Sharing the kinetic energy among the terms of the potential r + r⁴ in two dimensions

In the continuum in two dimensions, H = −∇² + V(r) (ħ = 1, mass ½), with V(r) = r + r⁴. Bound the lowest level E for |m| = 1, |m| = 2 and |m| = 4 by splitting H into two one-term problems. Errors, in brackets, are relative to the kinetic energy.

Bounds are rounded outwards (lower ones down, upper ones up), and the scaled levels ε are rounded down. Errors come from the printed numbers.

Give each term a share x of T = −∇². The lowest level of a sum is at least the sum of the lowest levels, which by scaling are x^(1/3) ε for r and x^(2/3) ε for r⁴. Each ε is the level for coefficients of unit size. It depends on λ, where the centrifugal term is (λ² − ¼)/r². Validated node counts bound ε from below. The best shares make ⟨T⟩ equal in the pieces' own ground states. Next, λ²/r² can have its own shares y, so that a piece's kinetic part is proportional to x(−d²/dr² − 1/(4r²)) + yλ²/r², and its own λ is λ√(y/x). The best y make the pieces agree on ⟨1/r²⟩ too. Moments are uncertified, as is a piece's slack, which is its energy in the true state minus its lowest level. Errors are measured from the middle of the true level's interval.

For |m| = 1, λ = 1, and the true level has 6.38627 < E < 6.38628, ⟨T⟩ ≈ 3.77 and ⟨1/r²⟩ ≈ 1.77. With ε = 2.87209 and 5.39422, equal shares give 2.280 + 3.398, or E ≥ 5.67 (19%), and ⟨T⟩ ≈ 1.52 and 4.53. Shares 0.128 and 0.872 give 1.4474 + 4.9235, or E ≥ 6.370 (0.43%), with ⟨T⟩ ≈ 3.77 and 3.76, and ⟨1/r²⟩ ≈ 2.00 and 1.73. With both kinds of share:
term | x | y | own λ | ε | level | ⟨1/r²⟩ | share of slack
r | 0.099 | 0.163 | 1.2831 | 3.1537 | 1.45892 | 1.77 | 91%
r⁴ | 0.901 | 0.837 | 0.96383 | 5.27466 | 4.92052 | 1.77 | 9%
This sums to E ≥ 6.3794 (0.18%), so y removes 58% of the error. The radial function r exp(−½(r/b)²) has ⟨H⟩ ≈ 2/b² + 1.32934b + 6b⁴. At b = 0.725 that is 3.8050 + 0.9638 + 1.6577, so E ≤ 6.427 (1.1%). The radial function r exp(−½(r/b)^2.3) has ⟨H⟩ ≈ 2.567087/b² + 1.185293b + 3.53996b⁴. At b = 0.825 that is 3.77166 + 0.97787 + 1.63989, so E ≤ 6.3895 (0.086%).

For |m| = 2, λ = 2, and the true level has 10.10939 < E < 10.10940, ⟨T⟩ ≈ 6.15 and ⟨1/r²⟩ ≈ 0.975. With ε = 3.8175 and 8.92808, equal shares give 3.030 + 5.624, or E ≥ 8.65 (24%), and ⟨T⟩ ≈ 2.02 and 7.50. Shares 0.0941 and 0.9059 give 1.7364 + 8.3588, or E ≥ 10.095 (0.23%), with ⟨T⟩ ≈ 6.15 and 6.15, and ⟨1/r²⟩ ≈ 1.07 and 0.966. With both kinds of share:
term | x | y | own λ | ε | level | ⟨1/r²⟩
r | 0.064 | 0.112 | 2.6458 | 4.36965 | 1.74786 | 0.978
r⁴ | 0.936 | 0.888 | 1.9480 | 8.73442 | 8.35766 | 0.975
This sums to E ≥ 10.1055 (0.063%), so y removes 73% of the error. The radial function r² exp(−½(r/b)^2.4) has ⟨H⟩ ≈ 4.34619/b² + 1.39508b + 5.58627b⁴. At b = 0.84 that is 6.15957 + 1.17187 + 2.78124, so E ≤ 10.1127 (0.054%).

For |m| = 4, λ = 4, and the true level has 18.52505 < E < 18.52506, ⟨T⟩ ≈ 11.6 and ⟨1/r²⟩ ≈ 0.561. With ε = 5.42902 and 17.0776, equal shares give 4.31 + 10.76, or E ≥ 15.0 (30%), and ⟨T⟩ ≈ 2.87 and 14.3. Shares 0.0614 and 0.9386 give 2.14179 + 16.37120, or E ≥ 18.512 (0.11%), with ⟨T⟩ ≈ 11.6 and 11.6, and ⟨1/r²⟩ ≈ 0.597 and 0.559. With both kinds of share:
term | x | y | own λ | ε | level | ⟨1/r²⟩
r | 0.038 | 0.0689 | 5.3861 | 6.41541 | 2.15685 | 0.561
r⁴ | 0.962 | 0.9311 | 3.9352 | 16.7946 | 16.36640 | 0.561
This sums to E ≥ 18.5232 (0.016%), so y removes 86% of the error. The radial function r⁴ exp(−½(r/b)^2.4) has ⟨H⟩ ≈ 7.781485/b² + 1.76005b + 12.1909b⁴. At b = 0.818 that is 11.62936 + 1.43972 + 5.45819, so E ≤ 18.5273 (0.019%).